Extinction rate of a population with double branching, drift and gap filling

Each site of an infinite chain is empty (0) or holds a particle (1). Strings of adjacent sites change as follows:
1 → 0 at rate 1
010 → 111 at rate 0.25
01 → 10 at rate 0.5
101 → 111 at rate 0.5
Bound the gap α above the empty state: the supremum of the rates at which the mean particle number decays exponentially from every finite start.

Bounds are rounded outwards (lower ones down, upper ones up). The percentage width comes from the printed bounds.

Let [w] count the occurrences of a pattern w, with * for any site, and let a prime denote the expected rate of change. Empty sites can be eliminated, as in [10] = [1] − [11]. Then
[1]′ = −0.5[1] − [11] + 0.5[1*1]
[11]′ = 0.5[1] − 3.5[11] + 2[1*1] − [111] − 0.25[1*11] − 0.25[11*1] + 0.5[1111]
[111]′ = 0.25[1] − 0.5[11] + [1*1] − 4.25[111] + 0.5[1*11] + [11*1] − [1111] − 0.5[11*11] + 0.5[11111]

Lower bounds. These equations need not close. It is enough to find a combination F, at least a multiple of the particle number, with F′ ≤ −γF in every finite configuration; then α ≥ γ.
- F = [1] has F′ = −0.5[1] − [11] + 0.5[1*1]. On the configurations 1, 11, 101, 111, 1001, 1011, 1101, 1111, −F′/F is 0.50, 1.00, 0.25, 1.00, 0.50, 0.67, 0.67, 1.00. In general −F′ = [11] + 0.5[001] + 0.5[011] ≥ 0, which does not show decay.
- F = 15[1] − 4[11] = 11[1] + 4[01] has F′ = −9.5[1] − [11] − 0.5[1*1] + 4[111] + [1*11] + [11*1] − 2[1111]. On the configurations 1, 11, 101, 111, 1001, 1011, 1101, 1111, −F′/F is 0.63, 0.77, 0.65, 0.73, 0.63, 0.71, 0.71, 0.71. In general −F′ − 0.63F = 0.05[1] + 0.02[11] + 2[011] + [0011] + 0.5[0101] + 0.5[1100] ≥ 0, so α ≥ 0.63.
- F = 50[1] − 16[11] + 2[111] = 36[1] + 12[01] + 2[010] has F′ = −32.5[1] + 5[11] − 5[1*1] + 7.5[111] + 5[1*11] + 6[11*1] − 10[1111] − [11*11] + [11111]. On the configurations 1, 11, 101, 111, 1001, 1011, 1101, 1111, −F′/F is 0.65, 0.71, 0.70, 0.71, 0.65, 0.69, 0.68, 0.70. In general −F′ − 0.65F = 0.4[11] + 0.2[111] + 4[0011] + 4[0101] + [0111] + [1100] + [01010] ≥ 0, so α ≥ 0.65.

Upper bounds. Ending the process once its particles span more than 3 sites only speeds the decay. The shapes 1, 11, 101, 111 then have the generator G = [[−1.25,0,0,0.25], [2,−2.5,0.5,0], [2,0.5,−4,0.5], [0,2,1,−3.5]]. The vector f = (9, 14, 10, 14) has −Gf = (7.75, 12, 8, 11) ≤ 0.862f, so α ≤ 0.862. Widths 2, 4, 6, 9, 12 with f optimized give 1.25, 0.746, 0.689, 0.67651, 0.675596 (the last in 4 s).

An F with F′ ≥ −γF likewise gives α ≤ γ. Linear programs over the patterns up to each length, verified in integers, give:
length | α ≥ | α ≤ | seconds
1 | none | 1.00 | 0.2
2 | 0.633 | 0.740 | 0.2
3 | 0.653 | 0.703 | 0.2
4 | 0.6716 | 0.6829 | 0.3
5 | 0.67503 | 0.6780 | 0.3
6 | 0.67545 | 0.67636 | 0.7
8 | 0.675520 | 0.67566 | 13

So 0.675520 ≤ α ≤ 0.675596, a width of 0.011% of the upper bound. Of the lengths tried, 2 is the first to prove exponential extinction.